A hexagon in the magnetic field B = 2

The vertices are (0, 0), (4, 0), (5, 1), (4, 4), (1, 2) and (0, 1). Bound the lowest eigenvalue λ₁ of the continuum (−i∇ − A)², with curl A = B and hard walls.

Bounds, including that on |A|, are rounded outwards (lower ones down, upper ones up). Percentages come from the printed bounds.

The flux is 2×12.5/2π = 3.98 quanta. Take A = B(0.1x − 0.5y + 0.5, 0.5x − 0.1y − 1.2).

corner | A/B | squared
(0, 0) | (0.5, −1.2) | 1.69
(4, 0) | (0.9, 0.8) | 1.45
(5, 1) | (0.5, 1.2) | 1.69
(4, 4) | (−1.1, 0.4) | 1.37
(1, 2) | (−0.4, −0.9) | 0.97
(0, 1) | (0, −1.3) | 1.69

So |A| ≤ 1.3B, and by the triangle inequality no √λₙ moves faster than 1.3 per unit of B. If the bound so carried for level n exceeds Ritz value n − 1, Lehmann–Goerisch restores tight lower bounds below n. Each step thus spends at least one level. At B = 0, where Lehmann–Goerisch starts the chain from Liu's bound on a higher level, 1.7644 ≤ λ₁ ≤ 1.7645. Each row carries one bound to the next field, checks it against the Ritz value below it, and encloses λ₁ there.

at the old B | new B | carried bound | Ritz | λ₁
λ₃₂ ≥ 38.53 | 0.02 | (√38.53 − 0.026)² ≥ 38.20 | λ₃₁ ≤ 37.33 | 1.764 to 1.765
λ₂₇ ≥ 33.72 | 0.08 | (√33.72 − 0.078)² ≥ 32.82 | λ₂₆ ≤ 32.06 | 1.765 to 1.766
λ₂₆ ≥ 31.75 | 0.1 | (√31.75 − 0.026)² ≥ 31.45 | λ₂₅ ≤ 30.36 | 1.766 to 1.767
λ₂₅ ≥ 30.11 | 0.12 | (√30.11 − 0.026)² ≥ 29.82 | λ₂₄ ≤ 29.12 | 1.766 to 1.767
λ₂₂ ≥ 28.06 | 0.18 | (√28.06 − 0.078)² ≥ 27.23 | λ₂₁ ≤ 26.72 | 1.770 to 1.771
λ₂₁ ≥ 26.48 | 0.26 | (√26.48 − 0.104)² ≥ 25.42 | λ₂₀ ≤ 24.99 | 1.776 to 1.777
λ₂₀ ≥ 24.75 | 0.28 | (√24.75 − 0.026)² ≥ 24.49 | λ₁₉ ≤ 24.07 | 1.778 to 1.779
λ₁₉ ≥ 23.82 | 0.34 | (√23.82 − 0.078)² ≥ 23.06 | λ₁₈ ≤ 22.65 | 1.785 to 1.786
λ₁₇ ≥ 22.15 | 0.44 | (√22.15 − 0.13)² ≥ 20.94 | λ₁₆ ≤ 20.63 | 1.798 to 1.799
λ₁₆ ≥ 20.55 | 0.5 | (√20.55 − 0.078)² ≥ 19.84 | λ₁₅ ≤ 19.51 | 1.808 to 1.809
λ₁₅ ≥ 19.43 | 0.62 | (√19.43 − 0.156)² ≥ 18.07 | λ₁₄ ≤ 17.95 | 1.832 to 1.833
λ₁₄ ≥ 17.82 | 0.66 | (√17.82 − 0.052)² ≥ 17.38 | λ₁₃ ≤ 17.22 | 1.841 to 1.842
λ₁₃ ≥ 17.09 | 0.72 | (√17.09 − 0.078)² ≥ 16.45 | λ₁₂ ≤ 16.35 | 1.856 to 1.857
λ₁₂ ≥ 16.20 | 0.84 | (√16.20 − 0.156)² ≥ 14.96 | λ₁₁ ≤ 14.87 | 1.889 to 1.890
λ₁₁ ≥ 14.75 | 0.98 | (√14.75 − 0.182)² ≥ 13.38 | λ₁₀ ≤ 13.32 | 1.933 to 1.934
λ₁₀ ≥ 13.24 | 1.04 | (√13.24 − 0.078)² ≥ 12.67 | λ₉ ≤ 12.57 | 1.954 to 1.955
λ₉ ≥ 12.51 | 1.18 | (√12.51 − 0.182)² ≥ 11.25 | λ₈ ≤ 11.18 | 2.007 to 2.008
λ₈ ≥ 11.12 | 1.3 | (√11.12 − 0.156)² ≥ 10.10 | λ₇ ≤ 9.976 | 2.058 to 2.059
λ₇ ≥ 9.959 | 1.42 | (√9.959 − 0.156)² ≥ 8.998 | λ₆ ≤ 8.859 | 2.113 to 2.114
λ₆ ≥ 8.838 | 1.62 | (√8.838 − 0.26)² ≥ 7.359 | λ₅ ≤ 7.262 | 2.214 to 2.215
λ₅ ≥ 7.256 | 1.72 | (√7.256 − 0.13)² ≥ 6.572 | λ₄ ≤ 6.456 | 2.269 to 2.270
λ₄ ≥ 6.444 | 2 | (√6.444 − 0.364)² ≥ 4.728 | λ₃ ≤ 4.652 | 2.43730 to 2.43735

After 22 steps with 646 quintic functions (9.7 s), 2.43730 ≤ λ₁ ≤ 2.43735, a width of 0.0074% of the magnetic shift, which is about 2.43735 − 1.7644 = 0.67295. Also 3.355 ≤ λ₂ ≤ 3.356 and 4.645 ≤ λ₃ ≤ 4.652. The Landau bound λ₁ ≥ B reaches 82% of λ₁, and the diamagnetic bound, which is the field-free 1.7644, reaches 72%. Uncertified, the field-free state has the position covariance C ≈ [0.509, 0.086; 0.086, 0.324], so its shift B² det C/tr C ≈ 0.756 in the best linear gauge is 1.12 times the true one.